Bounds on the magnetization curve of the spin-1/2 Heisenberg antiferromagnet on the breathing pyrochlore lattice, J = (1, 1/4)

Spins 1/2 sit on the infinite breathing pyrochlore lattice. Its 3D cell has four sites (A1 to A4), and A2(0,0,1) is A2 shifted by (0,0,1) cells. Each cell's twelve bonds form two symmetry classes:
class 1, J₁ = 1: A1–A2, A1–A3, A1–A4, A2–A3, A2–A4, A3–A4 (making tetrahedra)
class 2, J₂ = 1/4: A1–A2(0,0,1), A1–A3(0,−1,0), A1–A4(−1,0,0), A2–A3(0,−1,−1), A2–A4(−1,0,−1), A3–A4(−1,1,0) (making tetrahedra)
H = Σ J Sᵢ·Sⱼ − h Σ Sᶻᵢ counts each bond once, with ħ = 1. Bound the ground-state energy per site e at every h ≥ 0, and the field h* at which all spins become polarized.

Decimal bounds and ranges are rounded outwards (lower ends down, upper ends up). Gaps come from the rounded bounds.

Let c₁, c₂ be the mean of ⟨S·S⟩ over each class, and m that of ⟨Sᶻ⟩. Then e = (3/2)c₁ + (3/8)c₂ − hm. A piece with total spin T has Tᶻ ≤ T, so any rising line under its levels, plotted against T, is an operator inequality in Tᶻ. Averaged over the piece's symmetry copies, it holds for these means in any state. S₁, S₂, … are a piece's spins as listed, and a sum of spins shares its letter with its quantum number.

The bond A1–A2 has levels −3/4, 1/4 at T = 0, 1, so c₁ ≥ max[−3/4, 2m − 3/4].
The bond A1–A2(0,0,1) likewise gives c₂ ≥ max[−3/4, 2m − 3/4].
(a) On the triangle {A1, A2, A4}, T = S₁+S₂+S₃ gives S₁·S₂ + S₁·S₃ + S₂·S₃ = (1/2)T(T+1) − 9/8. Its lowest level for each T is −3/4, 3/4 at T = 1/2, 3/2, and Tᶻ averages to 3m. So
  3c₁ ≥ max[−3/4, (9/2)m − 3/2].
(b) The triangle {A1, A2(0,0,1), A4(−1,0,0)} has the levels of (a), and Tᶻ averages to 3m. So
  3c₂ ≥ max[−3/4, (9/2)m − 3/2].

Minimizing e under these, with c₁ ≤ 1/4, c₂ ≤ 1/4 and |m| ≤ 1/2, gives a broken line:
h | optimal c₁, c₂ | optimal m | e ≥
0 to 45/16 | −1/4, −1/4 | 1/6 | −15/32 − (1/6)h
above 45/16 | 1/4, 1/4 | 1/2 | 15/32 − (1/2)h
As e is concave in h, and its slope is at least −1/2, only the corners need proof, each by a positive combination of the inequalities:
  h = 0: e = (3/2)c₁ + (3/8)c₂ ≥ −3/8 − 3/32 = −15/32
  h = 45/16: e = (3/4)(2c₁ − 3m) + (3/16)(2c₂ − 3m) ≥ −3/4 − 3/16 = −15/16

Trial states give upper bounds. In the cone state the spins have azimuth 0° at A1, 0° at A2, 180° at A3, 180° at A4 in every cell, and one polar angle θ. So e ≤ −(5/32) sin²θ + (15/32) cos²θ − (1/2)h cos θ, which is least at cos θ = (2/5)h, up to 1.
State 1 has each class-1 tetrahedron at its lowest level with T = Tᶻ = 0: c₁ = −1/4, c₂ = 0 and m = 0, so e ≤ −3/8.
State 2 has each class-1 tetrahedron at its lowest level with T = Tᶻ = 1, shared equally by its sites: c₁ = −1/12, c₂ = 1/16 and m = 1/4, so e ≤ −13/128 − (1/4)h.
State 3 has all spins up: c₁ = 1/4, c₂ = 1/4 and m = 1/2, so e ≤ 15/32 − (1/2)h.

The pieces are added one at a time below. Gaps are relative to 0.375, the size of the trial energy at h = 0. The last column is what the inequalities allow once e is at most the trial energy, before that is rounded.
h | e ≥ from bonds | with (a) | with (b) | e ≤ | gap | m over its saturated value
0 | −1.407 | −0.657 | −0.469 | −0.375 (state 1) | 25% | ≤ 0.40
0.5 | −1.407 | −0.657 | −0.553 | −0.375 (state 1) | 47% | ≤ 0.49
1 | −1.407 | −0.698 | −0.636 | −0.375 (state 1) | 70% | ≤ 0.63
1.5 | −1.407 | −0.782 | −0.719 | −0.476 (state 2) | 65% | 0.01 to 0.71
2 | −1.407 | −0.865 | −0.803 | −0.601 (state 2) | 54% | 0.13 to 0.83
2.5 | −1.407 | −0.948 | −0.886 | −0.781 (state 3) | 28% | 0.25 to 1.00

Above h = 45/16 the lower bound equals the polarized state's energy, so h* ≤ 45/16. The cone is lower than that state up to h = 5/2. So 2.500 ≤ h* ≤ 2.813.